Smearing bounds for a quantum plasma of four species

Point charges Z fill space on a rigid background of charge density −3/(4πr_s³), with Coulomb forces, in Hartree units. We bound the ground-state energy per particle, ε, at r_s = 0.04, 0.1, 1.5 and 5.

Species | Fixed share | Z | Mass | Statistics
A | 0.2 | 1 | 1 | Bose
B | 0.3 | 2 | 2 | Fermi, two flavours
C | 0.4 | 3 | 5 | Bose
D | 0.1 | 5 | 8 | Fermi, four flavours

Bounds are rounded outwards (lower ones down, upper ones up) unless marked ≈, and each species' trial energy is rounded up. Gaps come from the printed numbers.

Following Lieb and Narnhofer, smear each charge over a radius R, with a share Q(y) of it within yR. By Newton's theorem that lowers the repulsion, and with the self-energies Z²α/R added the electrostatic energy is positive. Here α = (1 + ∫₀¹Q²/y² dy)/2. The background costs ZβR²/(2r_s³) more, with β = ∫₀¹y² dQ. The best R = r_s∛(Zα/β) bounds the potential energy by −cZ^(5/3)/r_s, where c = (3/2)∛(α²β).

(a) The density ∝ y³(1 + 5y)(1 − y⁵) has Q = (154/345)y⁶ + (44/23)y⁷ − (28/115)y¹¹ − (77/69)y¹², so Q²/y² = (23716/119025)y¹⁰ + (13552/7935)y¹¹ + (1936/529)y¹² − (8624/39675)y¹⁵ − (45892/23805)y¹⁶ − (6776/1587)y¹⁷ + (784/13225)y²⁰ + (4312/7935)y²¹ + (5929/4761)y²². Then 2α = 1 + 2156/119025 + 3388/23805 + 1936/6877 − 539/39675 − 45892/404685 − 3388/14283 + 112/39675 + 196/7935 + 5929/109503 = 84175259/72600489, and β = 77/230 + 308/207 − 308/1495 − 22/23 = 3553/5382. So ∛(α/β) = 0.9576 and c ≤ 0.9081.

(b) The density ∝ y²(1 + 4y)(1 − y) has Q = (14/9)y⁵ + (35/9)y⁶ − (40/9)y⁷, so Q²/y² = (196/81)y⁸ + (980/81)y⁹ + (35/27)y¹⁰ − (2800/81)y¹¹ + (1600/81)y¹². Then 2α = 1 + 196/729 + 98/81 + 35/297 − 700/243 + 1600/1053 = 128786/104247, and β = 10/9 + 35/12 − 280/81 = 185/324. So ∛(α/β) = 1.027 and c ≤ 0.9026.

(c) The density ∝ (1 + 2y³)(1 − y⁴) has Q = (35/34)y³ + (35/34)y⁶ − (15/34)y⁷ − (21/34)y¹⁰, so Q²/y² = (1225/1156)y⁴ + (1225/578)y⁷ − (525/578)y⁸ + (1225/1156)y¹⁰ − (630/289)y¹¹ + (225/1156)y¹² − (735/578)y¹⁴ + (315/578)y¹⁵ + (441/1156)y¹⁸. Then 2α = 1 + 245/1156 + 1225/4624 − 175/1734 + 1225/12716 − 105/578 + 225/15028 − 49/578 + 315/9248 + 441/21964 = 96106171/75380448, and β = 21/34 + 105/136 − 35/102 − 35/68 = 217/408. So ∛(α/β) = 1.062 and c ≤ 0.9002.

The uniform ball has α = β = 3/5 and c = 9/10, the best of these. Here ⟨Z^(5/3)⟩ = 0.2 + 0.3 × 3.1748 + 0.4 × 6.2403 + 0.1 × 14.620 = 5.1106, which one radius for all would raise to ∛(⟨Z²⟩²⟨Z⟩) = ∛(7.5² × 2.5) = 5.2002. Ideal Fermi seas bound the kinetic energy by (0.3 × 0.13441 + 0.1 × 0.010177)/r_s² ≈ 0.041341/r_s². From above, fermions take the best of a Fermi sea, a polarized one and a polarized determinant of Gaussians on a bcc lattice while bosons take a Bogoliubov state or a bcc crystal of Gaussians. The species are either mixed but independent, or apart in neutral domains, and the table has each one's energy per particle.

r_s | 0.04 | 0.1 | 1.5 | 5
ε ≥, uniform balls of one radius | −91.2 | −42.67 | −3.102 | −0.9344
ε ≥, (a) | −90.2 | −42.28 | −3.076 | −0.9266
ε ≥, (b) | −89.5 | −42.00 | −3.057 | −0.9210
ε ≥, (c) | −89.2 | −41.88 | −3.049 | −0.9185
ε ≥, uniform balls with R ∝ ∛Z | −89.2 | −41.87 | −3.048 | −0.9183
A mixed | −2.1 (Bogoliubov) | −1.02 (Bogoliubov) | −0.094 (Bogoliubov) | −0.0395 (crystal)
B mixed | 61.5 (sea) | 4.41 (sea) | −0.779 (crystal) | −0.2877 (crystal)
C mixed | −39.8 (Bogoliubov) | −18.77 (crystal) | −2.479 (crystal) | −0.8033 (crystal)
D mixed | −125.3 (crystal) | −59.81 (crystal) | −4.817 (crystal) | −1.4836 (crystal)
ε ≤, mixed | −10.4 | −12.37 | −1.725 | −0.5638
A apart | −4.2 (Bogoliubov) | −2.03 (Bogoliubov) | −0.204 (Bogoliubov) | −0.0668 (Bogoliubov)
B apart | 181.2 (sea) | 20.26 (sea) | −1.084 (crystal) | −0.4343 (crystal)
C apart | −50.1 (Bogoliubov) | −21.10 (Bogoliubov) | −3.094 (crystal) | −1.0140 (crystal)
D apart | −179.7 (crystal) | −93.48 (crystal) | −8.086 (crystal) | −2.5133 (crystal)
ε ≤, apart | 15.6 | −12.11 | −2.412 | −0.8005
best gap/(0.9⟨Z^(5/3)⟩/r_s) | 69% | 64% | 21% | 13%